A moment bootstrap for the spinless t–V model on the three-leg ladder at n = 1/2

Spinless fermions move on an infinite one-dimensional lattice with sites A, B and C in each cell. Each cell's bonds, with the far end's cell offset in brackets, are of three types:
  α (legs): A–A(1), C–C(1)
  β (legs): B–B(1)
  γ (rungs): A–B, B–C
Coordination numbers are 3 for A and C, and 4 for B.

  H = Σ_bonds [−t T_ij + V q_i q_j],

with T_ij = c†_i c_j + h.c. and q_i = n_i − ½. Here t = 1 and V = 2. There are n = 1/2 fermions per site, or 3/2 per cell, and e is the ground-state energy per site. Which families of operators raise the lower bound on e most?

Bounds on e are rounded outwards (lower ones down, upper ones up), and a tiny safety margin can shift even round values. Gaps and percentages come from the rounded bounds.

For any operators O_a, the matrix ⟨O_a† O_b⟩ is positive semidefinite. The expectation values (moments) of a ground state averaged over the symmetries of H, particle–hole included, obey this. So the least energy of all symmetric moments that do, and that have the given density, is a lower bound, which a sum of squares certifies. Sites are named by position, so B1 is site B of cell 1. The equations of motion
  [c(A1), H] = −[c(A0) + c(B1) + c(A2)] + 2 [q(A0) + q(B1) + q(A2)] c(A1),
  [c(B1), H] = −[c(B0) + c(A1) + c(C1) + c(B2)] + 2 [q(B0) + q(A1) + q(C1) + q(B2)] c(B1)
suggest which O to try.

Positive density matrices on single bonds, kept throughout, give e ≥ −2.5001. At that optimum the amplitudes g = ⟨c†_i c_j⟩ around site B have Σg² = 4 × 0.500² ≈ 1.000, above Pauli's limit ⟨n⟩(1 − ⟨n⟩) = 0.500 × 0.500 ≈ 0.250. Operators are taken from windows: those of radius 0 to 8, counted in bonds, around the site A0 hold 1, 4, 9, 15, …, 39 and 45 sites. Taking as O every c_i and c†_i in the largest window gives −1.5840. With windows of radius 0, 1, 2, 3, 5 and 8 this bound is −2.5001, −1.9832, −1.6417, −1.5980, −1.5882 and −1.5840.

Upper bounds come from trial states. Uncorrelated sites, filled at random, have energy 0. A Hartree–Fock state in a doubled cell (densities that differ by up to 0.82 on equivalent sites) gives e ≤ −1.1312. Matrix-product states of bond dimension 16 and 40 give e ≤ −1.1342 and −1.1345. A gap is the distance from a lower bound to −1.1345, relative to the energy 1.1345 gained over the uncorrelated sites.

Each round now tries every remaining family and keeps the best. One-site operators fill the window of radius 6, and the others that of radius 5, which has 40 bonds. Here a pair i, j is a bond; l is two bonds from i. Adjoints are included. The 6-site ρ is the density matrix of the sites A0 B0 C0 A1 B1 C1. A ground state also has ⟨[H, O]⟩ = 0, which is tried for number-conserving O of low degree whose equation needs no new moments. Trials above a size limit were skipped. Each entry is the rise of the rounded lower bound, in percent of the distance 0.4495 from −1.5840 to the upper bound, and 0 stands for anything under 0.05.
family | new moments at first | round 1 | round 2 | round 3 | round 4 | round 5
{n_i, c†_i c_j} | 184 | 56.1 | 1.0 | 0.4 | kept | kept
c_i c_j | 74 | 0 | 0 | 0 | 0 | 0
q_i c_j | 212 | 88.5 | kept | kept | kept | kept
q_i q_j | 72 | 0 | 0 | 0 | 0 | not tried
c†_i c_l | 301 | 0 | 0 | 0 | 1.0 | kept
c_i c_l | 157 | 0 | 0 | 0 | 0 | 0
q_i c_l | 394 | 0 | 4.3 | kept | kept | kept
6-site ρ | 83 | 40.4 | 0.2 | 0 | 0 | 0
⟨[H, O]⟩ = 0 | 0 | no equations | 0.1 | 0.1 | 0.4 | 0.4
Once q_i c_j is in, the gain from q_i c_l grows from 0% to 4.3%. Once {n_i, c†_i c_j} is in, the gain from c†_i c_l grows from 0% to 1.0%. Most of what {n_i, c†_i c_j} offered in round 1 is also supplied by q_i c_j. Most of what 6-site ρ offered in round 1 is also supplied by q_i c_j.

In the ladder each row adds to those above it. The last columns are some uncertified means at one optimum. Sums and limits use their unrounded values.
added | moments | largest matrix | seconds for this solve alone | lower bound | gap | T_ij on α | q_i q_j on α | T_ij on β | T_ij on γ | q_i q_j on γ | Σg² | Pauli's limit
bonds only | 6 | 2 | <0.1 | −2.5001 | 120% | 1.000 | −0.250 | 1.000 | 1.000 | −0.250 | 1.000 | 0.250
c_i | 33 | 45 | <0.1 | −1.5840 | 40% | 0.545 | −0.250 | 0.450 | 0.356 | −0.250 | 0.164 | 0.250
q_i c_j | 245 | 125 | 0.4 | −1.1861 | 4.5% | 0.416 | −0.183 | 0.294 | 0.321 | −0.176 | 0.095 | 0.250
q_i c_l | 914 | 245 | 4 | −1.1668 | 2.8% | 0.399 | −0.186 | 0.286 | 0.300 | −0.177 | 0.086 | 0.250
{n_i, c†_i c_j} | 1081 | 245 | 5 | −1.1650 | 2.7% | 0.399 | −0.186 | 0.289 | 0.297 | −0.177 | 0.086 | 0.250
c†_i c_l | 1449 | 245 | 8 | −1.1605 | 2.3% | 0.400 | −0.186 | 0.291 | 0.289 | −0.176 | 0.084 | 0.250
⟨[H, O]⟩ = 0 | 1449 | 245 | 9 | −1.1588 | 2.1% | 0.406 | −0.184 | 0.283 | 0.292 | −0.175 | 0.083 | 0.250
all the others at once | 1824 | 274 | 13 | −1.1585 | 2.1% | 0.407 | −0.184 | 0.284 | 0.290 | −0.175 | 0.082 | 0.250

From the bound −1.1588 after round 5, leaving out c_i costs 0.0246; q_i c_l costs 0.0118; q_i c_j costs 0.0092; {n_i, c†_i c_j} costs 0.0074; c†_i c_l costs 0.0045; ⟨[H, O]⟩ = 0 costs 0.0017.

The gap 0.0240 of the best bound splits among the terms of H by the difference of their uncertified means:
term | coefficient per site | mean in the bound | in the best trial state | part of the gap
T_ij on α bonds | −2/3 | 0.4070 | 0.3741 | 0.0219
q_i q_j on α bonds | 4/3 | −0.1843 | −0.1866 | −0.0031
T_ij on β bonds | −1/3 | 0.2843 | 0.2511 | 0.0111
q_i q_j on β bonds | 2/3 | −0.1813 | −0.1832 | −0.0013
T_ij on γ bonds | −2/3 | 0.2897 | 0.2858 | 0.0026
q_i q_j on γ bonds | 4/3 | −0.1745 | −0.1800 | −0.0073
These approximate parts add up to 0.0239.

Result: −1.1585 ≤ e ≤ −1.1345, a gap of 2.1%.